Two electrons in a tilted lattice of four wells, in one dimension

Two electrons (ħ = m = 1) move in the continuum between hard walls at x = ±8, in the potential v(x) = cos(πx/2) + 0.5x. They have the softened Coulomb repulsion w(r) = 0.5/√(r² + 0.25). E is the lowest singlet, and E′ the lowest triplet.

Bounds, including those on w, one-electron levels and Onsager's cost, are rounded outwards (lower ones down, upper ones up). Gaps and the percentage recovered come from the printed numbers.

The lowest one-electron levels are:
orbital | free wavenumber | energy to first order in v | certified at least
1 | (1/16)π | 0.019 + 0 | −3.338
2 | (1/8)π | 0.077 + 0 | −1.924
3 | (3/16)π | 0.173 + 0 | −1.393
4 | (1/4)π | 0.308 − 0.500 | −0.662
5 | (5/16)π | 0.482 + 0 | −0.019
Dropping w gives E ≥ −2 × 3.338 = −6.676, and w ≥ w(16) ≥ 0.031 raises that to −6.645.

Onsager: w is positive definite, so the two electrons with countercharges 0.9 and 0.9 at −6.75 and −5.75 have energy ≥ 0, self-terms included. In place of their repulsion, v gains 0.9w(|x + 6.75|) + 0.9w(|x + 5.75|), at a cost of ½(2 + 0.9² + 0.9²)w(0) + 0.81w(1) ≤ 2.173. The new levels give E ≥ −2 × 2.140 − 2.173 = −6.453, recovering 34% of w's effect (about 0.648).

A preliminary trial state gives E ≤ −6.02. Bazley's inequality w ≥ P[P(w + c)⁻¹P]⁻¹P − c holds for any projection P and shift c > 0. If P keeps the orbital products with energy under the cutoff −6.02 + c, all others stay at or above −6.02, and a finite matrix gives the bound. For the orbitals (1,1) alone, ⟨w⟩ ≈ 0.662 would become 1/0.6142 − 1 ≈ 0.628 at c = 1. The cutoff −5.02 keeps (1,1) and (1,2), where 1/(w + 1) ≈ [[0.614, −0.010], [−0.010, 0.620]]. From unrounded entries and orbital energies, H becomes [[−6.046, 0.026], [0.026, −4.648]], which gives −6.047. The best trial state's main configurations in the first eight orbitals have these uncertified weights.
orbitals | energy | in that matrix's lowest state | in the best trial state
(1,1) | −2 × 3.338 = −6.676 | 0.9996 | 0.9944
(2,2) | −2 × 1.924 = −3.848 | left out | 0.0025
(1,4) | −3.338 − 0.662 = −4.000 | left out | 0.0015
(1,5) | −3.338 − 0.019 = −3.357 | left out | 0.0005
(1,2) | −3.338 − 1.924 = −5.262 | 0.0004 | 0.0004
all others | – | under 0.0005 | 0.0007

Rayleigh–Ritz gives upper bounds, and gaps are relative to w's effect, 0.648.
c | cutoff | states | lower | upper | gap | time
1 | −5.02 | 2 | −6.047 | −6.012 | 5.4% | 20 ms
3 | −3.02 | 7 | −6.0303 | −6.0251 | 0.80% | 20 ms
7 | 0.98 | 39 | −6.02832 | −6.02747 | 0.13% | 30 ms
15 | 8.98 | 181 | −6.028055 | −6.027956 | 0.015% | 70 ms
30 | 23.98 | 485 | −6.0280298 | −6.0280198 | 0.0015% | 0.24 s
At the fixed cutoff 8.98, c = 0.75 gives −6.029087, c = 7.5 gives −6.028144, c = 15 gives −6.028055 and c = 16.5 gives only the omitted states' 8.98 − 16.5 = −7.52. Altogether −6.0280298 ≤ E ≤ −6.0280198.

The same method encloses the other state.
state | bound without w | main orbitals and weight | lower | upper | minus E
lowest triplet | −5.262 | (1,2), 99% | −4.8798192 | −4.8798139 | [1.1482006, 1.1482159]

Other repulsions give:
w | E | E′ − E
0.05/√(r² + 0.25) | [−6.60806, −6.60805] | [1.38670, 1.38673]
0.125/√(r² + 0.25) | [−6.50957, −6.50956] | [1.34631, 1.34633]
0.25/√(r² + 0.25) | [−6.34700, −6.34698] | [1.27960, 1.27963]
0.75/√(r² + 0.25) | [−5.71793, −5.71790] | [1.01734, 1.01739]